Chiral 4-state clock chain, with J₁, J₂, J₃, D₁ and D₂

An infinite chain has angles φ that are multiples of 90°. The energy is the sum over i of w = J₁·cos(φᵢ − φᵢ₋₁) + J₂·cos(φᵢ − φᵢ₋₂) + J₃·cos(φᵢ − φᵢ₋₃) + D₁·cos(φᵢ − φᵢ₋₁ − 90°) + D₂·cos(φᵢ − φᵢ₋₂ − 90°). Bound the least energy per site, E₀, over all sequences, for (J₁, J₂, J₃, D₁, D₂) = (1, −3, −1, −3, −2), (2, −2, −2, 3, 2) and (−1, 1, 2, −1, 1).

Only the turns φᵢ − φᵢ₋₁ matter. Write each as a digit, in units of 90°. A sequence is a walk v → v′ on 16 states, the last two symbols, and w(x) is the cost of appending x. For any function u, u(v′) − u(v) telescopes, so E₀ ≥ min [w + u(v′) − u(v)] over all steps. Any cycle's mean cost is an upper bound, and the best u reaches the minimum mean cycle.

For (1, −3, −1, −3, −2), no step is cheaper than appending 1 to 03, so E₀ ≥ −3 − 1 − 3 = −7. Howard's policy iteration chooses one step p from each state, at first the cheapest. It keeps the best cycle, reroutes the states that miss it, and solves u(v) = w − (cycle mean) + u(v′) along p. The next round takes the steps of least w + u(v′). The table gives each round's p, after rerouting, and its u.

v | w(0) | w(1) | w(2) | w(3) | p₁ | u₁ | p₂ | u₂ | p₃ | u₃
00 | −3 | −5 | 3 | 5 | 1 | 0 | 1 | −7/4 | 1 | −7/4
01 | −1 | 1 | 1 | −1 | 3 | 2 | 3 | 0 | 3 | 0
02 | 5 | −1 | −5 | 1 | 2 | −2 | 3 | 3 | 2 | 5/4
03 | 3 | −7 | −3 | 7 | 2 | −1 | 1 | −13/4 | 1 | −13/4
10 | −2 | −4 | 2 | 4 | 1 | 1 | 1 | −3/4 | 1 | −3/4
11 | 0 | 0 | 0 | 0 | 0 | 4 | 3 | 1 | 3 | 1
12 | 4 | −2 | −4 | 2 | 2 | −1 | 1 | 11/4 | 2 | 9/4
13 | 2 | −6 | −2 | 6 | 2 | 0 | 1 | −9/4 | 1 | −9/4
20 | −1 | −5 | 1 | 5 | 1 | 0 | 1 | −7/4 | 1 | −7/4
21 | −1 | −1 | 1 | 1 | 0 | 3 | 0 | 3/2 | 0 | 3/2
22 | 3 | −1 | −3 | 1 | 2 | 0 | 3 | 3 | 3 | 3
23 | 3 | −5 | −3 | 5 | 2 | −1 | 1 | −5/4 | 1 | −5/4
30 | −2 | −6 | 2 | 6 | 1 | −1 | 1 | −11/4 | 1 | −11/4
31 | −2 | 0 | 2 | 0 | 0 | 2 | 0 | 1/2 | 0 | 1/2
32 | 4 | 0 | −4 | 0 | 2 | −1 | 3 | 2 | 3 | 2
33 | 4 | −6 | −4 | 6 | 2 | −2 | 1 | −9/4 | 1 | −9/4

Gaps are relative to the full range of the energy per site, from the minimum to the maximum mean cycle, 37/4.
Round 1: repeating (2) gives E₀ ≤ −3. The worst step, 11 → 12, gives E₀ ≥ −1 − 4 = −5, a gap of 22%.
Round 2: repeating (3101) gives E₀ ≤ −13/4. The worst step, 02 → 22, gives E₀ ≥ −5 + 3 − 3 = −5, a gap of 19%.
Round 3: repeating (3101) gives E₀ ≤ −13/4. Take u = u₃. Then no excess Δ = w + u(v′) − u(v) + 13/4 is negative:

v | u | Δ(0) | Δ(1) | Δ(2) | Δ(3)
00 | −7/4 | 1/4 | 0 | 37/4 | 27/4
01 | 0 | 3/2 | 21/4 | 13/2 | 0
02 | 5/4 | 21/4 | 5/2 | 0 | 7/4
03 | −13/4 | 27/4 | 0 | 11/2 | 45/4
10 | −3/4 | 1/4 | 0 | 29/4 | 19/4
11 | 1 | 3/2 | 13/4 | 9/2 | 0
12 | 9/4 | 13/4 | 1/2 | 0 | 7/4
13 | −9/4 | 19/4 | 0 | 11/2 | 37/4
20 | −7/4 | 9/4 | 0 | 29/4 | 27/4
21 | 3/2 | 0 | 7/4 | 5 | 1/2
22 | 3 | 3/2 | 3/4 | 1/4 | 0
23 | −5/4 | 19/4 | 0 | 7/2 | 29/4
30 | −11/4 | 9/4 | 0 | 37/4 | 35/4
31 | 1/2 | 0 | 15/4 | 7 | 1/2
32 | 2 | 7/2 | 11/4 | 1/4 | 0
33 | −9/4 | 27/4 | 0 | 7/2 | 37/4

Δ vanishes along 31 → 10 → 01 → 13 → 31, which repeats (0131), so E₀ = (J₁ + 2J₂ + J₃ + D₁ + 2D₂)/4 = −13/4. No other cycle ties. A cheapest fault, …(0131) 00131 (0131)…, pays 1/4 on 10 → 00. Now vary J₂ alone. As E₀ is concave, certificates at the crossings and limits (not shown) prove the whole table.

a ground state | E₀ | range
(0) | J₂ | J₂ ≤ −7/2
(0131) | (2J₂ − 7)/4 | −7/2 ≤ J₂ ≤ −3/2
(01) | −5/2 | −3/2 ≤ J₂ ≤ −1/2
(1) | −3 − J₂ | J₂ ≥ −1/2

For (2, −2, −2, 3, 2), no step is cheaper than appending 3 to 01, so E₀ ≥ −2 − 2 − 3 = −7.

v | w(0) | w(1) | w(2) | w(3) | p₁ | u₁ | p₂ | u₂ | p₃ | u₃
00 | −2 | 5 | 2 | −5 | 3 | −9/4 | 3 | −9/4 | 3 | −9/4
01 | 4 | 7 | −4 | −7 | 3 | −15/4 | 3 | −15/4 | 3 | −15/4
02 | 6 | 1 | −6 | −1 | 2 | −3/4 | 2 | −3/4 | 2 | −3/4
03 | 0 | −1 | 0 | 1 | 1 | 0 | 1 | 0 | 1 | 0
10 | 0 | 7 | 0 | −7 | 3 | −17/4 | 3 | −17/4 | 3 | −17/4
11 | 6 | 5 | −6 | −5 | 3 | −7/4 | 3 | −7/4 | 2 | −2
12 | 4 | −1 | −4 | 1 | 1 | 2 | 2 | 5/4 | 2 | 5/4
13 | −2 | 1 | 2 | −1 | 0 | 1/2 | 0 | 1/2 | 0 | 1/2
20 | 2 | 5 | −2 | −5 | 3 | −9/4 | 3 | −9/4 | 3 | −9/4
21 | 4 | 3 | −4 | −3 | 3 | 1/4 | 3 | 1/4 | 2 | 0
22 | 2 | 1 | −2 | −1 | 0 | 5/2 | 0 | 5/2 | 0 | 5/2
23 | 0 | 3 | 0 | −3 | 3 | 7/4 | 3 | 7/4 | 3 | 7/4
30 | 0 | 3 | 0 | −3 | 3 | −1/4 | 3 | −1/4 | 3 | −1/4
31 | 2 | 5 | −2 | −5 | 3 | −7/4 | 3 | −7/4 | 3 | −7/4
32 | 4 | 3 | −4 | −3 | 3 | 3/2 | 2 | 5/4 | 2 | 5/4
33 | 2 | 1 | −2 | −1 | 1 | 2 | 1 | 2 | 1 | 2

Gaps are relative to the full range, 113/12.
Round 1: repeating (1303) gives E₀ ≤ −11/4. The worst step, 12 → 22, gives E₀ ≥ −4 + 5/2 − 2 = −7/2, a gap of 8.0%.
Round 2: repeating (1303) gives E₀ ≤ −11/4. A worst step, 11 → 12, gives E₀ ≥ −6 + 5/4 + 7/4 = −3, a gap of 2.7%.
Round 3: repeating (1303) gives E₀ ≤ −11/4. Take u = u₃. Then no excess Δ = w + u(v′) − u(v) + 11/4 is negative:

v | u | Δ(0) | Δ(1) | Δ(2) | Δ(3)
00 | −9/4 | 3/4 | 25/4 | 25/4 | 0
01 | −15/4 | 25/4 | 23/2 | 15/4 | 0
02 | −3/4 | 29/4 | 9/2 | 0 | 17/4
03 | 0 | 5/2 | 0 | 4 | 23/4
10 | −17/4 | 19/4 | 41/4 | 25/4 | 0
11 | −2 | 13/2 | 31/4 | 0 | 1/4
12 | 5/4 | 13/4 | 1/2 | 0 | 17/4
13 | 1/2 | 0 | 3/2 | 11/2 | 13/4
20 | −9/4 | 19/4 | 25/4 | 9/4 | 0
21 | 0 | 5/2 | 15/4 | 0 | 1/4
22 | 5/2 | 0 | 5/4 | 3/4 | 1
23 | 7/4 | 3/4 | 9/4 | 9/4 | 0
30 | −1/4 | 3/4 | 9/4 | 9/4 | 0
31 | −7/4 | 9/4 | 15/2 | 15/4 | 0
32 | 5/4 | 13/4 | 9/2 | 0 | 1/4
33 | 2 | 5/2 | 0 | 0 | 7/4

Δ vanishes along 13 → 30 → 03 → 31 → 13, which repeats (0313), so E₀ = (J₁ + 2J₂ + J₃ − D₁ − 2D₂)/4 = −11/4. No other cycle ties. A cheapest fault, …(0313) 00313 (0313)…, pays 3/4 on 30 → 00. Now vary D₁ alone.

a ground state | E₀ | range
(1) | 2 + D₁ | D₁ ≤ −16
(112) | (2D₁ − 10)/3 | −16 ≤ D₁ ≤ −4
(12) | (D₁ − 8)/2 | −4 ≤ D₁ ≤ 8/3
(0313) | (−8 − D₁)/4 | 8/3 ≤ D₁ ≤ 16/5
(233) | (−2 − 2D₁)/3 | 16/5 ≤ D₁ ≤ 8
(3) | 2 − D₁ | D₁ ≥ 8

For (−1, 1, 2, −1, 1), no step is cheaper than appending 1 to 01, so E₀ ≥ −1 − 2 − 1 = −4.

v | w(0) | w(1) | w(2) | w(3) | p₁ | u₁ | p₂ | u₂
00 | 2 | 0 | −2 | 0 | 2 | 0 | 2 | 0
01 | 0 | −4 | 0 | 4 | 1 | 4/3 | 1 | 4/3
02 | −4 | −2 | 4 | 2 | 0 | −2/3 | 0 | −2/3
03 | −2 | 2 | 2 | −2 | 0 | 8/3 | 3 | 4/3
10 | 0 | −2 | 0 | 2 | 2 | 2 | 2 | 2
11 | −2 | −2 | 2 | 2 | 0 | 8/3 | 0 | 8/3
12 | −2 | 0 | 2 | 0 | 0 | 4/3 | 0 | 4/3
13 | 0 | 0 | 0 | 0 | 0 | 14/3 | 3 | 10/3
20 | −2 | 0 | 2 | 0 | 0 | 2/3 | 0 | 2/3
21 | 0 | 0 | 0 | 0 | 0 | 14/3 | 2 | 4
22 | 0 | −2 | 0 | 2 | 1 | 16/3 | 0 | 10/3
23 | −2 | −2 | 2 | 2 | 0 | 8/3 | 0 | 8/3
30 | 0 | 2 | 0 | −2 | 2 | 2 | 2 | 2
31 | 2 | −2 | −2 | 2 | 1 | 10/3 | 2 | 2
32 | −2 | −4 | 2 | 4 | 0 | 4/3 | 0 | 4/3
33 | −4 | 0 | 4 | 0 | 0 | 2/3 | 0 | 2/3

Gaps are relative to the full range, 6.
Round 1: repeating (200) gives E₀ ≤ −8/3. The worst step, 22 → 20, gives E₀ ≥ 2/3 − 16/3 = −14/3, a gap of 33%.
Round 2: repeating (200) gives E₀ ≤ −8/3. Take u = u₂. Then no excess Δ = w + u(v′) − u(v) + 8/3 is negative:

v | u | Δ(0) | Δ(1) | Δ(2) | Δ(3)
00 | 0 | 14/3 | 4 | 0 | 4
01 | 4/3 | 10/3 | 0 | 8/3 | 26/3
02 | −2/3 | 0 | 16/3 | 32/3 | 8
03 | 4/3 | 4/3 | 16/3 | 14/3 | 0
10 | 2 | 2/3 | 0 | 0 | 4
11 | 8/3 | 0 | 2/3 | 10/3 | 16/3
12 | 4/3 | 0 | 16/3 | 20/3 | 4
13 | 10/3 | 4/3 | 4/3 | 2/3 | 0
20 | 2/3 | 0 | 10/3 | 10/3 | 10/3
21 | 4 | 2/3 | 4/3 | 0 | 2
22 | 10/3 | 0 | 4/3 | 8/3 | 4
23 | 8/3 | 0 | 0 | 10/3 | 8/3
30 | 2 | 2/3 | 4 | 0 | 0
31 | 2 | 14/3 | 4/3 | 0 | 6
32 | 4/3 | 0 | 4/3 | 20/3 | 8
33 | 2/3 | 0 | 4 | 22/3 | 8/3

Δ vanishes along 02 → 20 → 00 → 02, which repeats (002), so E₀ = (J₁ − J₂ − 3J₃)/3 = −8/3. The only other such cycles, (011) and (033), share no state with it or each other, so there is no residual entropy. Now vary D₂ alone.

a ground state | E₀ | range
(01) | D₂ − 2 | D₂ ≤ −4
(011) | (2D₂ − 10)/3 | −4 ≤ D₂ ≤ 1
(033) | (−6 − 2D₂)/3 | 1 ≤ D₂ ≤ 3
(03) | −1 − D₂ | D₂ ≥ 3